Barta bounds for the 4fδ level of PO²²⁺ at R = 1.5

An electron in ℝ³ has H = −½Δ − 15/r_A − 8/r_B in atomic units, with A and B fixed 1.5 apart. With ξ = (r_A+r_B)/1.5 and η = (r_B−r_A)/1.5, 4fδ is ρ²e^(2iφ)f(ξ)g(η), in cylindrical ρ and φ, where f has no node and g has one node. We enclose its energy E without any integral.

Bounds are rounded outwards (lower ones down, upper ones up). Gaps come from the printed bounds.

For E = −(8/9)p², 2r_Ar_B(H−E) acts on fg as the sum of
X = −(ξ²−1)∂² − 6ξ∂ + p²(ξ²−1) − 34.5ξ and Y = −(1−η²)∂² + 6η∂ + p²(1−η²) − 10.5η.
X's lowest eigenvalue α and Y's second β grow with p and cancel at 4fδ, so α + β ≥ 0 at some p proves E ≥ −(8/9)p². Barta's inequality, applied between the nodes, keeps them within the ranges of Xf/f and Yg/g for trial functions with the right numbers of nodes. These ratios have poles unless Xf and Yg vanish at the nodes.

From below, take p = 3.87, t = (ξ−1)/(ξ+1) in [0,1), and f = (ξ+1)^(1.46) e^(−3.87ξ)h(t). Then Xf/f has the term (7.74×4.46 − 34.5)ξ ≥ 0.0204, and the rest is −15.6804 − 5.0516t − [t(1−t)²h″ + (3 − 14.56t − 3.92t²)h′]/h. Put h = exp(∫v dt) with v = 0.31. That makes the rest
−16.6104 − 0.6341t + 1.4074t² − 0.0961t³,
whose turning and end values are −16.6104 at t = 0, −16.6830 at 0.23 and −15.9332 at 1. Adding the ξ term's 0.0204, α ≥ −16.663.
Put g = (η−0.52)exp(∫v dη) with v = ℓ + (η−0.52)(1.31 − 0.51η), where ℓ ≈ 2.1382 has the least degree that makes Yg vanish at 0.52. Then Yg/g = 14.9769 − 10.5η − 14.9769η² − (1−η²)(3.6979 + 3.5700η + 0.9952η² − 1.6067η³ + 0.2601η⁴) + 6η(1.4570 + 1.5752η − 0.51η²) − (−5.6037 − 5.2963η − 2.62η² + 1.02η³), the last bracket coming from differentiating the factor (η−0.52). That is
16.8827 − 0.0319η − 0.2029η² + 1.0967η³ + 0.7351η⁴ − 1.6067η⁵ + 0.2601η⁶,
whose turning and end values are 18.2168 at η = −1, 16.8102 at −0.52, 16.8836 at −0.06, 16.8771 at 0.17, 17.1611 at 0.91 and 17.1329 at 1. So β ≥ 16.810, α + β ≥ 0.147, and E ≥ −(8/9)(3.87)² ≥ −13.32. Here and below, coefficients are shown rounded, but each step and value uses the exact ones.

From above, take p = 3.82, and f = (ξ+1)^(1.51) e^(−3.82ξ)h(t). Then Xf/f has the term (7.64×4.51 − 34.5)ξ ≤ −0.0436, and the rest is −16.0664 − 5.3001t − [t(1−t)²h″ + (3 − 14.26t − 4.02t²)h′]/h. Put h = exp(∫v dt) with v = 0.29. That makes the rest
−16.9364 − 1.2488t + 1.334t² − 0.0841t³,
whose turning and end values are −16.9364 at t = 0, −17.2379 at 0.49 and −16.9353 at 1. Adding the ξ term's −0.0436, α ≤ −16.978.
Put g = (η−0.51)exp(∫v dη) with v = ℓ + (η−0.51)(1.22 − 0.41η), where ℓ ≈ 2.0678 has the least degree that makes Yg vanish at 0.51. Then Yg/g = 14.5924 − 10.5η − 14.5924η² − (1−η²)(3.5190 + 3.3119η + 0.8569η² − 1.1719η³ + 0.1681η⁴) + 6η(1.4456 + 1.4291η − 0.41η²) − (−5.6692 − 4.9557η − 2.44η² + 0.82η³)
= 16.7426 − 0.1824η − 0.9157η² + 1.2038η³ + 0.6888η⁴ − 1.1719η⁵ + 0.1681η⁶,
whose turning and end values are 16.8342 at η = −1, 16.3823 at −0.75, 16.7508 at −0.09, 16.5672 at 0.68, 16.5692 at 0.81 and 16.5334 at 1. So β ≤ 16.835, α + β ≤ −0.143, and E ≤ −(8/9)(3.82)² ≤ −12.97.

At p = 3.87, α's floor −16.663 becomes −20.72 without the coefficient 0.31. At p = 3.87, β's floor 16.810 becomes 14.22 with the node 0.52 at 0.47, 15.61 with the node 0.52 at 0.57, 6.26 without the coefficient 1.31 and 13.56 without the coefficient −0.51. Without (ξ+1)^(1.46), Xf/f would fall like −11.28ξ and give no bound.

Tuning p, the nodes and the polynomials in the two exponents, of the listed degrees in t and η, gives these bounds on E. It starts from a fit to the finite-difference results below. The slack is how far the floors lie under α and β at the true p.
degrees | lower | upper | gap/(−E) | slack under α, β | time
0, 1 | −22.3 | −11.7 | 80% | 4, 10 | 30 ms
0, 2 | −15.1 | −12.5 | 20% | 4, 1 | 50 ms
1, 3 | −13.23 | −13.08 | 1.1% | 0.01, 0.05 | 60 ms
1, 4 | −13.23 | −13.09 | 1.1% | 0.01, 0.05 | 70 ms
2, 5 | −13.1998 | −13.1926 | 0.055% | 0.002, 0.004 | 60 ms
3, 7 | −13.19774 | −13.19685 | 0.0067% | 1×10⁻⁵, 0.001 | 80 ms
4, 9 | −13.197255 | −13.197177 | 0.00059% | 2×10⁻⁶, 8×10⁻⁵ | 0.1 s

Finite differences, uncertified, give E ≈ −13.1972 and α = −β ≈ −16.83, with g vanishing at η ≈ 0.514.